The ground-state spin of Fe₈ as a butterfly with four outer sites

All 8 sites are Fe³⁺ (s = 5/2). H = Σ J Sᵢ·Sⱼ over 13 bonds (model values, cm⁻¹):
J = 120 on 1–3, 1–4, 2–3, 2–4
J = 35 on 1–5, 1–6, 2–7, 2–8
J = 20 on 1–2
J = 15 on 3–5, 3–7, 4–6, 4–8
Without diagonalizing, which total spin from 0 to 20 has the least energy E(S)? M is the total Sᶻ.

Bounds, including those in the coupled state's steps, are rounded outwards (lower ones down, upper ones up). Differences and the percentage come from the printed bounds.

Lieb–Mattis fails on the loop 1–2–3–1, with its 3 antiferromagnetic bonds. A best collinear state turns 3…8 down and frustrates 1–2, 3–5, 3–7, 4–6, 4–8, for an energy −4375 + 2×500 = −3375 and |M| = 10.

S(A) sums the spins on the sites A, and a ⊗ b → c gives the sizes of two spins and of their sum. In a coupled state Sᵢ acts as gᵢS(A) (projection theorem), with g = 1 at first. Joining A to B adds the energy K times the product S(A)·S(B), where K = Σ J gᵢgⱼ over the bonds between them:
  Align S(3,4,6) to 15/2: g = 1/3, inner bonds 15×6.25 = 93.75.
  Align S(7,8) to 5: g = 1/2.
  S₁ with S(3,4,6), 5/2 ⊗ 15/2 → 5: product (30 − 8.75 − 63.75)/2 = −21.25, K = 2×120×(1/3) + 35×(1/3) = 275/3, energy −23375/12; g scales by (8.75 − 21.25)/30 = −5/12 and 17/12.
  S(1,3,4,6) with S(7,8), 5 ⊗ 5 → 10: product (110 − 30 − 30)/2 = 25, K = 2×15×(17/36)×(1/2) = 85/12, energy 2125/12; g scales by 1/2 and 1/2.
  S(1,3,4,6,7,8) with S₂, 10 ⊗ 5/2 → 15/2: product (63.75 − 110 − 8.75)/2 = −27.5, K = 20×(−5/24) + 2×120×(17/72) + 2×35×(1/4) = 70, energy −1925; g scales by (110 − 27.5)/63.75 = 22/17 and −5/17.
  S(1,2,3,4,6,7,8) with S₅, 15/2 ⊗ 5/2 → 10: product (110 − 63.75 − 8.75)/2 = 18.75, K = 35×(−55/204) + 15×(11/36) = −165/34, energy < −90.99.
So min E ≤ 93.75 − 23375/12 + 2125/12 − 1925 − 90.99 < −3693.0, with S = 10. A matrix-product state certifies E(10) ≤ −3843.7. Any sector with a lower bound above that is out.

Split H − 395M into solvable pieces, whose minima add up to a lower bound. M′ is a piece's own M:
  10 S₁·S(3,5,6) − 60M′ is least at 5/2 ⊗ 15/2 → 5: 10×(−21.25) − 60×5 = −512.5; likewise S₁·S(4,5,6), S₂·S(3,7,8) and S₂·S(4,7,8)
  5 S(1,2,3)² is least at spin 1/2: 5×0.75 = 3.75; likewise S(1,2,4)²
  7.5 S(1,3,5)² − 52.5M′ is least at spin 5/2: 7.5×8.75 − 52.5×(5/2) = −65.625; likewise S(1,4,6)², S(2,3,7)² and S(2,4,8)²
  85 S(1,2)·S(3,4) − 170M′ is least at 5 ⊗ 5 → 1: 85×(−29) − 170×1 = −2635
Bonds in several pieces get their full J: 2×10 = 20 on 1–2; 85 + 15 + 2×10 = 120 on 1–3; 15 + 2×10 = 35 on 1–5 (and bonds equivalent by symmetry). The pieces' fields total 170 + 2×60 + 2×52.5 = 395 on 1, 2, 3, 4; 2×60 + 52.5 = 172.5 on 5, 6, 7, 8. The field missing on single spins costs at most 4×222.5×(5/2) = 2225. Subtract the squares' s(s+1) terms, 1050. The sum is −4×512.5 + 2×3.75 − 4×65.625 − 2635 − 2225 − 1050 = −8215, so at M = S, E(S) ≥ −8215 + 395S. That reaches −3843.7 at S ≈ 11.07, and excludes S ≥ 12.

A moment bound minimizes ⟨H⟩ requiring only ⟨O†O⟩ ≥ 0 for spin polynomials O of a given degree (at degree 3, scalars and vectors on connected sites), and that S² acts as S(S+1) in the moments used. Optimality adds two facts about a sector's lowest state: ⟨[H, Sᵢ·Sⱼ×Sₖ]⟩ = 0, and ⟨[O, [H, O]]⟩ ≥ 0 for O = Σ c Sᵢ·Sⱼ. Certified bounds on E(S) (costs are for S = 10), with a dash where one wasn't run:
S | multiplets | degree 1 (10 moments, <0.1 s) ≥ | degree 2 (128, 0.2 s) ≥ | + optimality (128, 0.4 s) ≥ | + degree 3 (645, 2 s) ≥ | trial ≤
0 | 2666 | −4215.7 | −3606.1 | – | – | –
1 | 7700 | −4291.0 | −3626.1 | – | – | –
2 | 11,900 | −4343.2 | −3650.2 | – | – | –
3 | 14,875 | −4392.1 | −3676.1 | – | – | –
4 | 16,429 | −4438.7 | −3702.5 | – | – | –
5 | 16,576 | −4483.1 | −3728.7 | – | – | –
6 | 15,520 | −4525.6 | −3754.5 | – | – | –
7 | 13,600 | −4566.4 | −3779.6 | – | – | –
8 | 11,200 | −4605.4 | −3804.0 | – | – | –
9 | 8680 | −4642.9 | −3827.4 | −3826.8 | −3819.3 | −3818.7
10 | 6328 | −4678.9 | −3849.5 | −3848.3 | −3844.0 | −3843.7
11 | 4333 | −4713.5 | −3472.4 | −3471.0 | −3459.8 | −3459.2
The spins not listed are already excluded.

Degree 1 removes none; degree 2 removes S = 0 to 9 and 11. E(10) is enclosed to 0.3 cm⁻¹ (0.0078% of 3843.7). So the ground state has S = 10, as the collinear state suggests. The lowest level of another spin lies between −3819.3 + 3843.7 = 24.4 and −3818.7 + 3844 = 25.3 cm⁻¹ higher.

Uncertified mean ⟨Sᶻᵢ⟩ at M = S = 10 in the last relaxation (trial state in brackets): −1.99 (−2.00) on {1,2}, 2.05 (2.05) on {3,4}, 2.47 (2.47) on {5,6,7,8}. Over all sites they add up to M, apart from rounding.